Bound states of a network with three attractive vertices and two leads

The wires are AB, AG, BC, BE, CD, CF, DG, GH, GI, HJ, HK, IL, LM, LN of length 1. Half-infinite leads start at B and F. A continuous ψ has the energy ∫ψ′² + Σαψ(vertex)², with α = −1 at C; α = −1/2 at E and I; α = 0 at G, M and N; α = 1 at D, F, J and L; α = 2 at A, B, H and K. Count the levels λ = −κ² below the continuum, and bound them.

Bounds on λ and κ are rounded outwards (lower ones down, upper ones up).

For given vertex values, named after the vertices, the least energy is approached with ψ linear on the wires and nearly constant on the leads:

4A² + 5B² + 2C² + 3D² + E²/2 + 2F² + 4G² + 5H² + 3I²/2 + 2J² + 3K² + 4L² + M² + N² − 2AB − 2AG − 2BC − 2BE − 2CD − 2CF − 2DG − 2GH − 2GI − 2HJ − 2HK − 2IL − 2LM − 2LN
= (1/2)(E − 2B)² + 2(F − C/2)² + 2(J − H/2)² + 3(K − H/3)² + (25/6)(H − 6G/25)² + (M − L)² + (N − L)² + 2(L − I/2)² + (I − G)² + 4(A − B/4 − G/4)² + (11/4)(B − 4C/11 − G/11)² + (25/22)(C − 22D/25 − 2G/25)² + (53/25)(D − 27G/53)² + (2557/1325)G².

No square is negative, so nothing lies below zero.

Cutting every wire at its midpoint lowers all levels, and forcing ψ = 0 at a vertex's neighbours raises the lowest. Either way, each attractive vertex is left at the centre of a star, whose κ solves one equation.

vertex | cut star | pinned star
C | κ[3 tanh(κ/2)] = 1, κ ≤ 0.84 | unbound: Σ1/ℓ = 3 ≥ 1
E | κ[tanh(κ/2)] = 1/2, κ ≤ 1.044 | unbound: Σ1/ℓ = 1 ≥ 1/2
I | κ[2 tanh(κ/2)] = 1/2, κ ≤ 0.723 | unbound: Σ1/ℓ = 2 ≥ 1/2

So the stars only exclude levels below −1.09.

With R the inverse of the zero-energy form's matrix, changing one α by −1/Rᵥᵥ makes that form singular, and a level passes through zero.

vertex | α | Rᵥᵥ | the count becomes
A | 2 | 860/2557 | 1 for α < −837/860 ≈ −0.973
B | 2 | 0.5698 | 1 for α < about 0.245
C | −1 | 1.390 | 1 for α < about −1.72
D | 1 | 0.6062 | 1 for α < about −0.650
E | −1/2 | 4.279 | 1 for α < about −0.734
F | 1 | 0.8475 | 1 for α < about −0.180
G | 0 | 0.5182 | 1 for α < about −1.93
H | 2 | 0.2698 | 1 for α < about −1.71
I | −1/2 | 1.518 | 1 for α < about −1.16
J | 1 | 0.5675 | 1 for α < about −0.762
K | 2 | 929/2557 | 1 for α < −699/929 ≈ −0.752
L | 1 | 0.8795 | 1 for α < about −0.137
M | 0 | 1.880 | 1 for α < about −0.532
N | 0 | 1.880 | 1 for α < about −0.532